Which operators carry a lower bound: one C–H σ bond and two Si–C π bonds of the molecule C=[SiH]C=[SiH2]

The molecule C₂H₆Si₂ (SMILES C=[SiH]C=[SiH2], with its heavy atoms numbered from the left). Bond lengths in Å: C1–Si2, C3–Si4 1.76; C1–H5 1.08. We keep 6 electrons in 6 localized RHF/6-31G orbitals, and freeze the other 40. Filled in the mean field: 1 = σ(C1–H5), 2 = π(C3–Si4), 3 = π(C1–Si2). Empty: 4 = π*(C3–Si4), 5 = π*(C1–Si2), 6 = σ*(C1–H5).

Let a_p and b_p remove an up and a down electron from orbital p, and E_pq = a_p†a_q + b_p†b_q. Then H = Σ h_pq E_pq + ½ Σ (pq|rs) (E_pq E_rs − δ_qr E_ps) is defined by these rounded integrals, with h_pq = h_qp and (pq|rs) = (qp|rs) = (rs|pq). Any others are set to zero. That can drop small repulsion integrals, apart from their mean field, which we add to h. With that and the rounding, this H is only a model of the active space. Energies are in millihartree.
h11 = −2297, h22 = −1280, h33 = −1694, h44 = −1018, h55 = −1442, h66 = −1395, h16 = −147, h23 = −34, h24 = −172, h25 = 49, h34 = 84, h35 = −244, h45 = 67
(11|11) = 681, (11|22) = 125, (11|33) = 364, (11|44) = 119, (11|55) = 330, (11|66) = 639, (22|22) = 365, (22|33) = 166, (22|44) = 347, (22|55) = 201, (22|66) = 125, (33|33) = 371, (33|44) = 153, (33|55) = 349, (33|66) = 358, (44|44) = 360, (44|55) = 182, (44|66) = 118, (55|55) = 358, (55|66) = 326, (66|66) = 649
(13|13) = 23, (15|15) = 20, (16|16) = 156, (23|23) = 5, (24|24) = 105, (25|25) = 17, (34|34) = 8, (35|35) = 104, (36|36) = 13, (45|45) = 13, (56|56) = 14
(11|23) = −6, (11|24) = 22, (11|25) = −26, (11|34) = −40, (11|35) = 129, (11|45) = −26, (22|16) = 13, (22|23) = 2, (22|24) = 66, (22|25) = 40, (22|34) = 18, (22|35) = −32, (22|45) = 33, (33|16) = 68, (33|23) = 5, (33|24) = 31, (33|25) = −27, (33|34) = −32, (33|35) = 66, (33|45) = −16, (44|16) = 12, (44|23) = −4, (44|24) = 34, (44|25) = 41, (44|34) = 22, (44|35) = −24, (44|45) = 28, (55|16) = 66, (55|23) = 11, (55|24) = 45, (55|25) = −24, (55|34) = −25, (55|35) = 32, (55|45) = −7, (66|16) = −18, (66|23) = −6, (66|24) = 22, (66|25) = −25, (66|34) = −39, (66|35) = 128, (66|45) = −26
(12|13) = −2, (12|15) = −2, (13|14) = −4, (13|15) = 21, (13|36) = 15, (13|46) = −3, (13|56) = 15, (14|15) = −4, (14|36) = −3, (14|56) = −3, (15|36) = 14, (15|46) = −3, (15|56) = 15, (16|23) = −2, (16|24) = 5, (16|25) = −6, (16|34) = −10, (16|35) = 41, (16|45) = −8, (23|24) = 11, (23|25) = −4, (23|35) = −14, (23|45) = 3, (24|25) = 14, (24|34) = −7, (24|35) = −5, (24|45) = 27, (25|34) = 6, (25|35) = −2, (25|45) = 11, (34|35) = −18, (34|45) = 4, (35|45) = −17, (36|46) = −3, (36|56) = 13, (46|56) = −3

E₀ is the lowest energy of this finite-basis H for 6 electrons with total spin 0. ⟨H⟩ is linear in the moments γ_pq = ⟨E_pq⟩ and Γ(pq|rs) = ⟨E_pq E_rs⟩ − δ_qr γ_ps, the spin-free one- and two-electron reduced density matrices (RDMs). As H is real, we can take the state to be real, with γ_pq = γ_qp and Γ(pq|rs) = Γ(rs|pq) = Γ(qp|sr). Minimizing ⟨H⟩ over all values of the moments that meet a chosen set of necessary conditions is a semidefinite program, and gives a lower bound (the variational 2-RDM method, or bootstrap).

Our operators are the excitations E_pq, the triplet excitations M_pq = √6 b_p†a_q, the singlet pairs S_pq = b_q a_p + b_p a_q, the triplet pairs T_pq = √6 a_q a_p, the hole pairs S† and T†, and c_p = √2 a_p and c†. The square roots only clear fractions. Averaging a state over all directions of its spin leaves γ and Γ unchanged, so we always do so, for trial states too. Then γ and Γ determine the averages of our operators' products. Normal ordering gives
⟨E_pq†E_rs⟩ = δ_pr γ_qs + Γ(qp|rs)
⟨M_pq†M_rs⟩ = 3δ_pr γ_qs − Γ(qp|rs) − 2Γ(qs|rp)
⟨S_pq†S_rs⟩ = Γ(pr|qs) + Γ(ps|qr)
For holes, add 2δ_pq w_rs + 2δ_rs w_pq − δ_ps w_rq − δ_rq w_ps to each Γ(pq|rs), where w = δ − γ.

The N-representability conditions that we impose are:
- Sum rules, two for the number of electrons and one for the total spin: R = Σ γ_pp − 6, R_pq = Σ_r Γ(pq|rr) − 5γ_pq and V_pq = Σ_r Γ(pr|rq) + γ_pq are zero.
- Box bounds: 0 ≤ γ_pp ≤ 2, 0 ≤ Γ(pp|qq) ≤ 4, and any other γ is within ±1 and Γ within ±2.
- ⟨A†A⟩ ≥ 0 for each single operator A above.
- The square O†O has ⟨O†O⟩ ≥ 0 for every real combination O of the operators in a chosen basis, so that their moment matrix ⟨A†B⟩ is positive semidefinite. It has a block for each type of operator, and the constant 1 counts as type E. Complete blocks give the P (S, T), Q (S†, T†) and G (E, M) conditions.

This H is small enough to diagonalize, so we do that first. To make a trial state, we take the main kets of the exact lowest state, and optimize and round their amplitudes. This trial state, which we don't normalize, gives an upper bound. In its kets, pq creates the singlet pair a_p†b_q† + a_q†b_p†, and pp creates a_p†b_p†.
ψ = 200|11 22 33⟩ − 48|11 33 44⟩ − 45|11 22 55⟩ − 17|22 33 66⟩ + 13|11 22 45⟩ + 11|11 44 55⟩ − 9|11 23 44⟩ − 7|11 25 34⟩ − 5|11 22 35⟩ − 5|11 24 33⟩ + 5|11 25 33⟩ − 4|11 22 44⟩ + 4|13 22 56⟩ + 4|22 55 66⟩ + 4|33 44 66⟩ + 3|11 22 34⟩ − 3|11 25 44⟩ − 2|11 24 35⟩ + 2|11 24 55⟩ − 2|11 33 45⟩ − 2|22 33 55⟩ + |11 35 44⟩ − |13 22 46⟩ − |13 44 56⟩ − |16 22 35⟩ − |22 45 66⟩
Its energy is U ≈ −6630.433, and its correlation energy, counted from its first ket, is 69. The orbitals hold 1.98, 1.88, 1.88, 0.13, 0.11 and 0.02 electrons. By the gap we mean U minus the lower bound, and by a gain or loss a rise or fall of the lower bound. We also use E₀ to judge our progress and decide when to stop.

We start with all 157 operators in the basis. The bound is then −6634.70, and the gap is 4.27. Adding the T1 and T2 conditions as well, ⟨O†O + OO†⟩ ≥ 0 for every cubic O, would leave 0.709. The question is which of our operators the bound needs, if we let the gap grow to a limit of about 31. Choices are made before rounding, and ties or very near ties are broken arbitrarily. Gains, losses and computed bounds follow from the rounded gaps, so a very small gain or loss shows as zero. Moments, matrix entries, weights and other diagnostics are each rounded from unrounded values, so they can disagree in the last digits, or show as zero when small. Numbers are computed in floating point unless they are called proved. Proved bounds are rounded outwards, and the windows between them come from the printed numbers, as do percentages. By the minimizer we mean the optimal moments, taken near their analytic centre if they aren't unique.

Leaving aside the smallest blocks:
block | operators | gap without it | gap with no other block
E | 37 | 197.6 | 56.0
M | 36 | 8.76 | 1614
S | 21 | 6.03 | 3044
S† | 21 | 6.02 | 3064
T | 15 | 4.41 | 7469
T† | 15 | 4.28 | 7378

The dual solution is a certificate: it writes ⟨H⟩ as the bound plus nonnegative terms, such as weighted squares. A term's slack is its value in ψ, so the slacks add up to the gap and show where the bound, or ψ, falls short. In a tight certificate, an operator's square can therefore have a large weight only if the operator nearly annihilates ψ. A certificate's split into squares isn't unique, so squares that we quote in different places can come from different splits.

These are some of the certificate's main squares:
weight | operator | slack
430 | E22 + 0.99 E44 + 0.59 E55 − 3.13 + … | 0.38
395 | E16 + 0.15 E33 + 0.14 E55 − 0.28 + … | 0.43
112 | M16 − 0.09 M61 + 0.06 M66 + 0.04 M35 + … | 0.19
64 | E33 + 0.98 E55 − 0.26 E25 − 1.96 + … | 0.10
50 | M55 + 0.78 M22 + 0.73 M44 + 0.7 M66 + … | 0.17
45 | M24 − 0.35 M22 + 0.26 M25 − 0.23 M42 + … | 0.29
26 | E35 − 0.52 E24 + 0.24 E53 + 0.21 E25 + … | 0.08
21 | S55 + 0.48 S66 + 0.45 S16 + 0.24 S33 + … | 0.18
13 | M35 − 0.27 M22 − 0.24 M53 + 0.16 M44 + … | 0.08
The sum E22 + E44 counts the electrons in π(C3–Si4) and π*(C3–Si4) together, and that number fluctuates much less than its parts: its variance is 0.014 in ψ, against 0.21 for E22 alone.
The sum E33 + E55 counts the electrons in π(C1–Si2) and π*(C1–Si2) together, and that number fluctuates much less than its parts: its variance is 0.015 in ψ, against 0.22 for E33 alone.
To see why M16 and M61 go together, note that M16|22 33 66⟩ = −M61|11 22 33⟩. These kets have amplitudes −17 and 200 in ψ, so they cancel in M16 − 0.085 M61. Its square averages to 0.0030 in ψ, against 0.045 for M16 alone.

Losses from leaving out sum rules instead: the R_pp → 0.00; the other R_pq → 0.00; the spin rules → 0.14; all but R → 0.24.

We first remove the whole of blocks T, T†, c and c†, which leaves a gap of 4.55. We then try removing each operator in turn, and drop E26, E41, E51, E62, E64, E66, M11, M12, M13, M14, M15, M21, M26, M31, M36, M41, M46, M51, M56, M62, M63, M64, M65, S12, S13, S14, S15, S26, S36, S46, S56, S12†, S13†, S14†, S15†, S26†, S36†, S46† and S56†, which add little. That leaves a gap of 4.65. From here we remove one operator at a time. Removing an operator is like adding an infinite ε to its diagonal entry in the moment matrix. As ε grows, the bound falls at the rate Z, the operator's diagonal entry in the certificate's Gram matrix. But Z shrinks as other operators take over, at first over the range r = −Z/(dZ/dε). So Zr is a rough guide to the loss. It is usually too low, and far too low if the others can't take over fully. One extra solve gives Z and r for every operator, from the interior-point solver's Hessian on the central path at a barrier weight of gap/200. The first time, we try every removal by solving again. After that we try the four with the least Zr, five at random, and those that lost least when last tried. We take the one that loses least, and the tables show it with a random sample of the others that we tried.

Next we remove these, with the gap after each: S23 → 4.69; M32 → 4.73; E21 → 4.79; E11 → 4.85.

With 72 operators left, the gap is 4.85. We try 14 removals, and show 7.
operator | Z | r | Zr | loss
E14 | 2.9 | 0.016 | 0.046 | 0.11
E22 | 425 | 0.032 | 14 | 391
E46 | 2.7 | 0.016 | 0.043 | 0.10
M34 | 0.77 | 0.085 | 0.065 | 0.32
S34 | 1.6 | 0.032 | 0.051 | 0.79
S16† | 26 | 0.0035 | 0.091 | 0.15
S22† | 13 | 0.013 | 0.17 | 0.48
We remove E46, which moves an electron from σ*(C1–H5) to π*(C3–Si4).
The new minimizer has Γ(13|64) = −0.009 (0.000 in ψ; coefficient −6 in ⟨H⟩, counting every term with this moment) and Γ(46|64) = −0.016 (−0.001 in ψ; coefficient 0 in ⟨H⟩). For A = E46, B = E13, C = E65 and D = E31,
⟨A†A⟩ = γ66 + Γ(46|64) = 0.004
⟨A†B⟩ = Γ(13|64) = −0.0092, ⟨B†B⟩ = γ33 + Γ(13|31) = 0.020
⟨A†C⟩ = Γ(46|56) = 0.001, ⟨B†C⟩ = Γ(13|56) = −0.044, ⟨C†C⟩ = γ55 + Γ(56|65) = 0.11
⟨A†D⟩ = Γ(13|46) = 0.015, ⟨B†D⟩ = Γ(13|13) = 0.014, ⟨C†D⟩ = Γ(13|65) = −0.004, ⟨D†D⟩ = γ11 + Γ(13|31) = 0.13
So O = A + 0.9B + 0.3C − 0.2D has ⟨O†O⟩ = −0.015, against 0.026 in ψ.

With 71 operators left, the gap is 4.95. We try 17 removals, and show 7.
operator | Z | r | Zr | loss
E14 | 2.4 | 0.014 | 0.034 | 3.85
E63 | 0.052 | 1.3 | 0.068 | 0.14
M33 | 30 | 0.015 | 0.45 | 0.48
M45 | 1.3 | 0.11 | 0.14 | 0.55
S16† | 21 | 0.0040 | 0.084 | 0.12
S34† | 2.8 | 0.039 | 0.11 | 0.45
S66† | 0.39 | 0.72 | 0.28 | 0.51
We remove S16†, which puts a singlet pair into σ(C1–H5) and σ*(C1–H5).
The new minimizer has Γ(33|33) = 1.855 (1.868 in ψ) and Γ(13|63) = −0.0026 (0.0000 in ψ; coefficient 30 in ⟨H⟩). For A = S16†, B = S33†, C = S55† and D = S45†,
⟨A†A⟩ = 2 − γ11 − γ66 + Γ(11|66) + Γ(16|61) = 0.0020
⟨A†B⟩ = 2Γ(13|63) = −0.00510, ⟨B†B⟩ = 4 − 4γ33 + 2Γ(33|33) = 0.2341
⟨A†C⟩ = 2Γ(15|65) = −0.0001, ⟨B†C⟩ = 2Γ(35|35) = −0.8533, ⟨C†C⟩ = 4 − 4γ55 + 2Γ(55|55) = 3.741
⟨A†D⟩ = Γ(14|65) + Γ(15|64) = 0.0000, ⟨B†D⟩ = 2Γ(34|35) = 0.239, ⟨C†D⟩ = −2γ45 + 2Γ(45|55) = 0.008, ⟨D†D⟩ = 2 − γ44 − γ55 + Γ(44|55) + Γ(45|54) = 1.79
So O = A + 0.6B + 0.14C − 0.08D has ⟨O†O⟩ = −0.0016, against 0.0034 in ψ.

Next we remove these, with the gap after each: E63 → 5.17; M23 → 5.35; S44† → 5.50.

With 67 operators left, the gap is 5.50. We try 11 removals, and show 6.
operator | Z | r | Zr | loss
E22 | 443 | 0.045 | 20 | 760
E23 | 3.0 | 0.073 | 0.22 | 1.44
M52 | 0.030 | 3.9 | 0.12 | 0.22
M54 | 0.18 | 0.29 | 0.052 | 2.56
M66 | 14 | 0.0068 | 0.10 | 11.76
S24† | 31 | 0.0052 | 0.16 | 0.18
We remove S24†, which puts a singlet pair into π(C3–Si4) and π*(C3–Si4).
The new minimizer has Γ(23|43) = −0.028 (−0.004 in ψ; coefficient 0 in ⟨H⟩). For A = S24†, B = S33† and C = S55†,
⟨A†A⟩ = 2 − γ22 − γ44 + Γ(22|44) + Γ(24|42) = 0.000
⟨A†B⟩ = 2Γ(23|43) = −0.056, ⟨B†B⟩ = 4 − 4γ33 + 2Γ(33|33) = 0.24
⟨A†C⟩ = 2Γ(25|45) = 0.02, ⟨B†C⟩ = 2Γ(35|35) = −0.85, ⟨C†C⟩ = 4 − 4γ55 + 2Γ(55|55) = 3.75
So O = A + 0.6B + 0.1C has ⟨O†O⟩ = −0.041, against 0.011 in ψ.

Next we remove these, with the gap after each: M52 → 5.92; S25 → 6.09.

With 64 operators left, the gap is 6.09. We try 12 removals, and show 9.
operator | Z | r | Zr | loss
1 | 4294 | 0.0021 | 9.0 | 308
E12 | 3.0 | 0.014 | 0.042 | 7.89
E53 | 5.7 | 0.48 | 2.7 | 33.8
M33 | 26 | 0.019 | 0.49 | 0.70
M54 | 0.23 | 0.27 | 0.062 | 2.74
M66 | 14 | 0.0071 | 0.10 | 11.69
S24 | 11 | 0.011 | 0.12 | 0.14
S22† | 0.50 | 0.34 | 0.17 | 0.34
S23† | 2.9 | 0.048 | 0.14 | 0.23
We remove S24, which takes a singlet pair from π(C3–Si4) and π*(C3–Si4).
The new minimizer has Γ(25|25) = −0.12 (0.00 in ψ; coefficient 17 in ⟨H⟩) and Γ(25|45) = −0.009 (0.000 in ψ; coefficient 22 in ⟨H⟩). For A = S55, B = S24, C = S33 and D = S22,
⟨A†A⟩ = 2Γ(55|55) = 0.215
⟨A†B⟩ = 2Γ(25|45) = −0.018, ⟨B†B⟩ = Γ(22|44) + Γ(24|42) = 0.017
⟨A†C⟩ = 2Γ(35|35) = −0.857, ⟨B†C⟩ = 2Γ(23|43) = −0.049, ⟨C†C⟩ = 2Γ(33|33) = 3.72
⟨A†D⟩ = 2Γ(25|25) = −0.23, ⟨B†D⟩ = 2Γ(22|24) = −0.10, ⟨C†D⟩ = 2Γ(23|23) = 0.04, ⟨D†D⟩ = 2Γ(22|22) = 3.75
So O = A + 0.9B + 0.2C + 0.1D has ⟨O†O⟩ = −0.040, against 0.035 in ψ.

With 63 operators left, the gap is 6.23. We try 11 removals, and show 8.
operator | Z | r | Zr | loss
E12 | 3.1 | 0.013 | 0.040 | 7.92
E14 | 3.0 | 0.014 | 0.042 | 3.85
E31 | 6.4 | 0.062 | 0.40 | 0.68
M54 | 0.42 | 0.32 | 0.13 | 2.83
S11† | 40 | 0.012 | 0.48 | 11.04
S22† | 0.68 | 0.36 | 0.24 | 0.49
S23† | 3.1 | 0.052 | 0.16 | 0.26
S34† | 3.3 | 0.062 | 0.20 | 0.43
We remove S23†, which puts a singlet pair into π(C3–Si4) and π(C1–Si2).
The new minimizer has Γ(12|13) = 0.049 (0.00 in ψ; coefficient −4 in ⟨H⟩), γ11 = 1.979, γ22 = 1.88, γ33 = 1.87, Γ(11|11) = 1.978, Γ(22|33) = 3.54 and Γ(23|32) = −1.77. For O = S11† − S23†,
⟨O†O⟩ = [4 − 4γ11 + 2Γ(11|11)] + [2 − γ22 − γ33 + Γ(22|33) + Γ(23|32)] − 4Γ(12|13) = 0.040 + 0.020 − 0.196 = −0.136, against 0.045 in ψ.

Next we remove these, with the gap after each: S22† → 6.83; S34† → 7.14; S11 → 7.67.

With 59 operators left, the gap is 7.67. We try 13 removals, and show 6.
operator | Z | r | Zr | loss
E13 | 54 | 0.026 | 1.4 | 11.02
E56 | 21 | 0.013 | 0.27 | 0.48
E61 | 3.6 | 1.1 | 4.0 | 7.95
M33 | 19 | 0.015 | 0.29 | 0.62
S44 | 4.7 | 0.034 | 0.16 | 1.33
S66† | 0.63 | 1.3 | 0.82 | 1.50
We remove E56, which moves an electron from σ*(C1–H5) to π*(C1–Si2).
The new minimizer has Γ(13|14) = 0.045 (0.00 in ψ; coefficient −8 in ⟨H⟩), Γ(13|56) = −0.046 (−0.027 in ψ; coefficient 30 in ⟨H⟩), γ11 = 1.978, γ44 = 0.141, γ66 = 0.021, Γ(13|31) = −1.839, Γ(14|41) = −0.127, Γ(14|65) = 0.003 and Γ(56|65) = −0.004. For O = E14 − E56 − 0.6 E31,
⟨O†O⟩ = [γ44 + Γ(14|41)] + [γ66 + Γ(56|65)] + 0.36[γ11 + Γ(13|31)] − 2Γ(14|65) − 1.2Γ(13|14) + 1.2Γ(13|56) = 0.014 + 0.017 + 0.050 − 0.006 − 0.054 − 0.055 = −0.034, against 0.030 in ψ.

Next we remove M33, which leaves a gap of 8.69.

With 57 operators left, the gap is 8.69. We try 9 removals, and show 8.
operator | Z | r | Zr | loss
E15 | 20 | 0.0078 | 0.16 | 14.68
E33 | 148 | 0.042 | 6.2 | 192.3
E36 | 11 | 0.014 | 0.15 | 1.19
E61 | 3.7 | 1.1 | 4.1 | 7.83
M45 | 2.1 | 0.19 | 0.40 | 0.82
M55 | 16 | 0.042 | 0.67 | 0.87
M66 | 10 | 0.019 | 0.19 | 12.11
S45 | 2.0 | 0.050 | 0.10 | 29.4
We remove M45, which moves an electron from π*(C1–Si2) to π*(C3–Si4) and flips its spin.
The new minimizer has Γ(45|54) = −0.031 (0.002 in ψ; coefficient 13 in ⟨H⟩), γ45 = −0.042 (−0.029 in ψ; coefficient 134 in ⟨H⟩), Γ(44|45) = 0.010 (−0.001 in ψ; coefficient 56 in ⟨H⟩), γ44 = 0.148, γ55 = 0.123, Γ(44|44) = 0.130, Γ(44|55) = 0.075, Γ(45|55) = −0.034 and Γ(55|55) = 0.116. For O = M44 − 0.9 M55 + 0.8 M45,
⟨O†O⟩ = [3γ44 − 3Γ(44|44)] + 0.81[3γ55 − 3Γ(55|55)] + 0.64[3γ55 − 2Γ(44|55) − Γ(45|54)] + 1.8[Γ(44|55) + 2Γ(45|54)] + 1.6[3γ45 − 3Γ(44|45)] + 4.32Γ(45|55) = 0.054 + 0.017 + 0.160 + 0.023 − 0.250 − 0.147 = −0.143, against 0.062 in ψ.

Next we remove these, with the gap after each: M55 → 10.56; E36 → 11.53.

With 54 operators left, the gap is 11.53. We try 12 removals, and show 7.
operator | Z | r | Zr | loss
E12 | 11 | 0.022 | 0.24 | 15.97
E42 | 10 | 2.0 | 20 | 18.5
M24 | 15 | 0.29 | 4.4 | 1.79
M25 | 3.9 | 0.31 | 1.2 | 5.67
M35 | 16 | 0.088 | 1.4 | 2.50
M54 | 0.51 | 0.40 | 0.20 | 12.31
S44 | 8.4 | 0.10 | 0.84 | 1.59
We remove S44, which takes a singlet pair from π*(C3–Si4). That makes M42 matter more: its loss rises from 2.10 to 11.87.
The new minimizer has Γ(34|34) = −0.22 (−0.04 in ψ; coefficient 8 in ⟨H⟩), Γ(25|25) = −0.16 (0.00 in ψ; coefficient 17 in ⟨H⟩), Γ(45|45) = −0.04 (0.01 in ψ; coefficient 13 in ⟨H⟩), Γ(22|22) = 1.86, Γ(23|23) = −0.05, Γ(24|24) = −0.48, Γ(33|33) = 1.84, Γ(35|35) = −0.43, Γ(44|44) = 0.12 and Γ(55|55) = 0.12. For O = S44 + 0.9 S55 + 0.3 S22 + 0.3 S33,
⟨O†O⟩ = 2Γ(44|44) + 1.62Γ(55|55) + 0.18Γ(22|22) + 0.18Γ(33|33) + 3.6Γ(45|45) + 1.2Γ(24|24) + 1.2Γ(34|34) + 1.08Γ(25|25) + 1.08Γ(35|35) + 0.36Γ(23|23) = 1.10 (diagonal) − 1.64 (cross terms) = −0.54, against 0.055 in ψ.

Next we remove these, with the gap after each: S22 → 14.68; M35 → 16.59.

With 51 operators left, the gap is 16.59. We try 15 removals, and show 8.
operator | Z | r | Zr | loss
E12 | 10 | 0.031 | 0.31 | 15.4
E25 | 45 | 0.39 | 18 | 97.0
E44 | 412 | 0.18 | 74 | 827
M22 | 3.2 | 0.18 | 0.58 | 60.7
S33 | 2.1 | 2.1 | 4.4 | 63.0
S33† | 19 | 0.26 | 4.9 | 4.47
S35† | 11 | 0.067 | 0.74 | 1.66
S66† | 0.70 | 1.7 | 1.2 | 2.22
We remove S35†, which puts a singlet pair into π(C1–Si2) and π*(C1–Si2).
The new minimizer has Γ(13|15) = −0.056 (0.00 in ψ; coefficient 42 in ⟨H⟩), γ11 = 1.973, γ33 = 1.86, γ55 = 0.13, Γ(11|11) = 1.973, Γ(33|55) = 0.02 and Γ(35|53) = 0.00. For O = S35† + 0.9 S11†,
⟨O†O⟩ = [2 − γ33 − γ55 + Γ(33|55) + Γ(35|53)] + 0.81[4 − 4γ11 + 2Γ(11|11)] + 3.6Γ(13|15) = 0.030 + 0.044 − 0.202 = −0.128, against 0.038 in ψ.

Next we remove S66†, which leaves a gap of 20.41.

With 49 operators left, the gap is 20.41. We try 13 removals, and show 8.
operator | Z | r | Zr | loss
E12 | 16 | 0.021 | 0.34 | 15.3
E31 | 10 | 0.56 | 5.6 | 110.3
E61 | 3.9 | 1.2 | 4.7 | 8.87
M43 | 0.074 | 5.4 | 0.40 | 3.75
M54 | 0.45 | 0.47 | 0.21 | 12.1
M66 | 26 | 0.078 | 2.0 | 11.8
S25† | 1.9 | 0.16 | 0.30 | 8.14
S33† | 16 | 0.25 | 4.0 | 3.64
We remove S33†, which puts a singlet pair into π(C1–Si2).
The new minimizer has Γ(13|13) = −0.07 (0.00 in ψ; coefficient 23 in ⟨H⟩), Γ(15|15) = −0.24 (−0.02 in ψ; coefficient 20 in ⟨H⟩), Γ(33|33) = 1.78 (1.87 in ψ), γ11 = 1.97, γ33 = 1.86, γ55 = 0.13, Γ(11|11) = 1.97, Γ(35|35) = −0.48 and Γ(55|55) = 0.13. For O = S33† + 0.8 S11† + 0.3 S55†,
⟨O†O⟩ = [4 − 4γ33 + 2Γ(33|33)] + 0.64[4 − 4γ11 + 2Γ(11|11)] + 0.09[4 − 4γ55 + 2Γ(55|55)] + 3.2Γ(13|13) + 1.2Γ(35|35) + 0.96Γ(15|15) = 0.12 + 0.04 + 0.34 − 0.22 − 0.58 − 0.23 = −0.53, against 0.069 in ψ.

Next we remove M43, which leaves a gap of 27.24.

Every removal that we try now would take the gap past our limit, so we stop. A check of all the removals shows that the cheapest, of M25, would raise it to 33.2. We end with these 47 operators, for which the bound is −6657.67 and the gap is 27.24:
Block E: all but E11, E21, E26, E36, E41, E46, E51, E56, E62, E63, E64 and E66
Block M: M16, M22, M24, M25, M34, M42, M44, M53, M54, M61, M66
Block S: S16, S33, S34, S35, S45, S55, S66
Block S†: S11†, S25†, S45†, S55†

Losses don't add. Two operators that can stand in for each other lose more together than the sum, and two that need each other lose less. We try a random 40 of the 684 pairs that share an orbital or a block. These are the three that lose most relative to the sum, the two that lose least, and three more at random:
A | B | without A | without B | without both
E25 | E31 | 103.9 | 155.5 | 257.8
E35 | E61 | 192.6 | 9.2 | 313
E44 | E65 | 888 | 69.8 | 950
E45 | E65 | 67.5 | 69.8 | 132.6
E52 | E61 | 36.5 | 9.2 | 68.8
E61 | M61 | 9.2 | 24.1 | 304
S33 | S66 | 96.4 | 128.2 | 198.6
S11† | S45† | 59.2 | 15.9 | 59.2

The sum-of-squares certificate for the conditions that we chose, rounded to rational numbers and verified in exact arithmetic, proves E₀ ≥ −6657.68. These are some of its main squares:
weight | operator | slack
450 | E22 + 0.97 E44 + 0.54 E55 − 2.91 + … | 1.1
225 | E16 + 0.27 E33 + 0.25 E55 − 0.51 + … | 1.5
152 | M16 − 0.11 M61 + 0.11 M66 + 0.06 M44 + … | 1.4
128 | E24 + 0.29 E42 + 0.16 E25 + 0.16 E45 + … | 1.0
84 | E33 + 0.8 E55 + 0.24 E23 − 2 + … | 1.0
68 | E35 + 0.27 E53 − 0.2 E23 + 0.15 E25 + … | 0.9
The sum E22 + E44 counts the electrons in π(C3–Si4) and π*(C3–Si4) together, and that number fluctuates much less than its parts: its variance is 0.014 in ψ, against 0.23 for E44 alone.

With the trial state, we have proved −6657.68 ≤ E₀ ≤ −6630.43, a window of 27.25, or 39% of ψ's correlation energy. Our earlier diagonalization gave E₀ ≈ −6631.12, so the lower bound is off by 26.56 and the upper by 0.69.